Forces and potentials from energy bounds for ¹Σ⁺ and ³Π in BH⁴⁺ at R = 0.5 bohr

Two electrons move in the continuum around fixed nuclei: B and H are a distance R apart, where R = 0.5. In atomic units Ĥ = h₁ + h₂ + 1/r₁₂, with h = −∇²/2 − 5/r_B − 1/r_H. Energies omit the nuclear repulsion, 5/0.5 = 10. The point group is C∞v, of whose rotations about the z axis only multiples of 45° are used to sort the states. In each of the sectors ¹Σ⁺ (totally symmetric) and ³Π (transforming like x), the levels are E₀ ≤ E₁ ≤ …, with each multiplet counted once. What does an enclosure of E₀ prove about the exact state?

Bounds are rounded outwards (lower ones and ρ down, upper ones up), and the factor 2λ + 2c − s is rounded up. Relative widths come from the printed numbers.

Certified lower bounds on the levels of h include −14.500 (1σ), −4.884 (2σ), −4.258 (1π), −3.988 (3σ), −2.013 (2π) and −1.929 (3π). Their sums bound the levels of Ĥ, as the repulsion is positive. Bazley's projection, 1/r₁₂ ≥ (Q r₁₂ Q)⁻¹ with Q spanned by the pairs of 43 orbitals, restores part of it:

sector | some low configurations without repulsion | Bazley's E₀ ≥ | Bazley's E₁ ≥
¹Σ⁺ | (1σ)² −29.000, 1σ 2σ −19.384, 1σ 3σ −18.488 | −26.181 | −17.951
³Π | 1σ 1π −18.758, 1σ 2π −16.513, 1σ 3π −16.429 | −17.594 | −15.911

A normalized ψ of K correlated Gaussians has λ = ⟨Ĥ⟩ and r = (Ĥ − λ)ψ. Even with half its kinetic energy, h is certified to stay above −28. So with T the electrons' kinetic energy and any s > 0, Ĥ + c ≥ (T + s)/2 for c = 56 + s/2. Given ρ ≤ E₁ and μ ≥ ⟨r|(Ĥ + c)⁻¹|r⟩, the weighted Temple inequality bounds λ − E₀ by ε = μ(ρ + c)/(ρ − λ). Where Bazley's bound on E₀ is closer, ε is the distance to that. The part χ of ψ orthogonal to the exact state lies above ρ and has ⟨χ|Ĥ − E₀|χ⟩ ≤ ε, so ‖χ‖² ≤ b = ε/(ρ − λ) and ⟨χ|T|χ⟩ ≤ τ = 2ε + (2λ + 2c − s)b. By hydrogen's inequality ⟨χ|1/r|χ⟩ ≤ ‖χ‖‖∇χ‖, its 1/r₁₂ is at most √(bτ), and its Σ1/r over both electrons twice that. For an operator A ≥ 0, √⟨A⟩ obeys the triangle inequality, so the exact mean lies between the two values (√⟨ψ|A|ψ⟩ ± √⟨χ|A|χ⟩)², once the larger is divided by 1 − b. Each step is rounded outwards, with μ covering the rounding of λ, and each ± has one more unit in its last digit for the rounding of the root before it.

¹Σ⁺ has ρ = −17.951, s = 20 and c = 66. Some smaller bases give:

K | λ | μ | ε | b | τ | √(T in ψ) ± √τ | exact T
16 | −25.9990 | 0.00854 | 0.0510 | 0.00634 | 0.483 | 4.735 ± 0.696 | [16, 30]
32 | −26.00236 | 0.000843 | 0.00504 | 0.000626 | 0.0477 | 4.735 ± 0.220 | [20.3, 24.6]
64 | −26.002671 | 5.36×10⁻⁵ | 0.000320 | 3.98×10⁻⁵ | 0.00303 | 4.7348 ± 0.0552 | [21.8, 23.0]

At K = 128 (7.6 s), λ = −26.0026894 and μ = 3.07×10⁻⁶. Rounding up, ε = 0.0000184, b = 0.0000184/8.0516894 = 2.29×10⁻⁶, τ = 2·0.0000184 + 60.00·2.29×10⁻⁶ = 0.000175 and √(bτ) = 2.01×10⁻⁵.

A | mean in ψ | its root ± √(bound in χ) | exact mean | relative width
T | 22.41874 | 4.7348 ± 0.0134 | [22.29, 22.55] | 1.2%
1/r₁₂ | 2.848456 | 1.68774 ± 0.00450 | [2.833, 2.864] | 1.1%
Σ1/r_B | 9.435907 | 3.07179 ± 0.00636 | [9.396, 9.476] | 0.85%
Σ1/r_H | 4.090351 | 2.02246 ± 0.00636 | [4.064, 4.117] | 1.3%

³Π has ρ = −15.911, s = 20 and c = 66 (its Gaussians also reach ³Φ, which Bazley's bound puts above −15.450). Some smaller bases give:

K | λ | μ | ε | b | τ | √(T in ψ) ± √τ | exact T
32 | −17.5820 | 0.000957 | 0.0120 | 0.00719 | 0.577 | 3.933 ± 0.761 | [10, 23]
64 | −17.58240 | 0.000206 | 0.00618 | 0.00370 | 0.297 | 3.933 ± 0.546 | [11.4, 20.2]
128 | −17.58248 | 3.69×10⁻⁵ | 0.00111 | 0.000665 | 0.0534 | 3.933 ± 0.233 | [13.6, 17.4]

At K = 256 (39 s), λ = −17.582492 and μ = 9.85×10⁻⁶. Rounding up, ε = 0.000296, b = 0.000296/1.671492 = 0.000178, τ = 2·0.000296 + 76.84·0.000178 = 0.0143 and √(bτ) = 0.00160.

A | mean in ψ | its root ± √(bound in χ) | exact mean | relative width
T | 15.4713 | 3.933 ± 0.121 | [14.5, 16.5] | 13%
1/r₁₂ | 1.10706 | 1.0522 ± 0.0401 | [1.02, 1.20] | 16%
Σ1/r_B | 6.20408 | 2.4908 ± 0.0567 | [5.92, 6.50] | 9.3%
Σ1/r_H | 3.14052 | 1.7722 ± 0.0567 | [2.94, 3.35] | 13%

The total energy E is E₀ ∈ [λ − ε, λ] plus the centres' own 10. The virial theorem gives the force on a uniform stretch, −R dE/dR = E + ⟨T⟩:

state | E | E + ⟨T⟩ | dE/dR | the frame tends to
¹Σ⁺ | [−16.0028, −16.0026] | [6.2872, 6.5474] | [−13.10, −12.57] | expand
³Π | [−7.5828, −7.5824] | [6.9172, 8.9176] | [−17.9, −13.8] | expand

The exact means are ordered as follows.
T: ³Π < ¹Σ⁺
1/r₁₂: ³Π < ¹Σ⁺
Σ1/r_B: ³Π < ¹Σ⁺
Σ1/r_H: ³Π < ¹Σ⁺